16 s and d bosons between the U(5) and SU(3) limits: the lowest L = 6 level

In the interacting boson model of a nucleus, 16 bosons occupy one s and five d states. With n_d the number of d bosons, d̃_m = (−1)^m d_(−m) and T_k = [d† × d̃] coupled to rank k,
H = 80 n_d − Q·Q + 2 T₃·T₃, Q = d†s + s†d̃ − (√7/2) T₂,
in units of the quadrupole strength. Bound E, the lowest energy with angular momentum L = 6.

After allowing for any numerical error, bounds are rounded outwards (lower ones down, upper ones up), and gaps come from the printed numbers. In the pair matrices, diagonal elements are rounded down, and the others away from zero.

Q is a generator of SU(3), and Q·Q = C/2 − 3L(L + 1)/8, with the Casimir C = λ² + μ² + λμ + 3λ + 3μ. Also T₃·T₃ = τ(τ + 3)/2 − L(L + 1)/10, with τ the d bosons' seniority. So at L = 6, H = f − 0.5 C, with f = 80 n_d + τ(τ + 3) + 7.35, and E is at least the sum of the parts' minima. This L allows τ = 3, 4, 5, 6, 7, … with n_d = τ, τ + 2, …, and f is least at n_d = 3, τ = 3. With C ≤ 32·35 (at λ = 32, μ = 0), E ≥ 265.35 − 560 ≥ −294.65.

H is also a sum over 120 pairs, once one-body terms are shared among 15 partners. On the pair states (s², d²) of spin 0, (sd, d²) of spin 2 and d² of spin 4, the pair Hamiltonian, rounded so that its lowest eigenvalues can only fall, is [−0.6667, −4.4722; −4.4722, 1.5733], [3.0033, 3.7417; 3.7417, 14.6233] and 10.0733, with lowest eigenvalues ≥ −4.1571, 1.9026 and 10.0733. So E ≥ 120·(−4.1571) ≥ −498.86. Fixing ⟨L·L⟩ = 42 gives −154.12. That optimum is no state, since its unrounded moments give ⟨|d†s − s†d̃|²⟩ ≈ −151 and ⟨T₃·T₃⟩ ≈ −11.

Squares of one-body operators can't be negative, so they can be subtracted from H first, as can any multiple of L·L − 42, which vanishes in this sector. The best choice, rounded, is O₁†·O₁ + 1.198 (L·L − 42), with O₁ = −0.52 d†s + 1.56 s†d̃ + 0.29 (√7/2) T₂. The pair matrices become [−0.4277, −0.8444; −0.8444, 14.7717], [−0.0228, 3.1775; 3.1775, 20.9912] and −0.478, with lowest eigenvalues ≥ −0.4745, −0.4928 and −0.478. So E ≥ 120·(−0.4928) ≥ −59.14. Unrounded, the bound is −57.09. Reoptimized, it falls to −109.12 without the squares of rank 2, while any other one kind can be left out to these digits.

The lowest L = 6 states of the three symmetry limits, and diagonalization (714 states), give upper bounds. The relaxations' moments are uncertified.
source | bound on E | ⟨n_d⟩ | ⟨n_d²⟩ | ⟨Q·Q⟩ | ⟨T₃·T₃⟩
U(5) vibrator | ≤ 95.36 | 3.00 | 9.00 | 154.25 | 4.80
O(6) γ-soft rotor | ≤ 268.70 | 7.59 | 61.48 | 347.96 | 4.80
SU(3) rotor | ≤ 326.41 | 10.55 | 114.82 | 544.25 | 13.39
diagonalization | ≤ 37.03 | 4.07 | 18.27 | 301.59 | 6.38
with squares (20 ms) | ≥ −57.09 | 1.28 | 12.28 | 163.94 | 2.08
pairs and L·L (10 ms) | ≥ −154.12 | 2.46 | 39.33 | 328.94 | −10.91
So −57.09 ≤ E ≤ 37.03, with the lower bound from the unrounded squares, which aren't printed. Relative to the quadrupole energy 301.59, the gaps are 110% for the separate Casimirs, 63% for pairs with ⟨L·L⟩ fixed and 31% with squares. Those last two fix only the mean of L·L, and mixing 7/176 of the true L = 32 level into the L = 0 one meets that at the energy (7/176)·1208.80 + (169/176)·(−105.35) ≈ −53.08, which no positivity condition could exclude.

Two lower bounds and the upper bound, for even L up to 8:
L | Casimirs | with squares | E ≤
0 | −560.00 | −106.48 | −105.35
2 | −474.95 | −99.65 | −62.63
4 | −386.50 | −83.30 | −15.75
6 | −294.65 | −57.09 | 37.03
8 | −199.40 | −21.01 | 95.88
E(2) − E(0) lies between 5.70 and 43.85, and the ratio [E(4) − E(0)]/[E(2) − E(0)] between 0.51 and 15.72.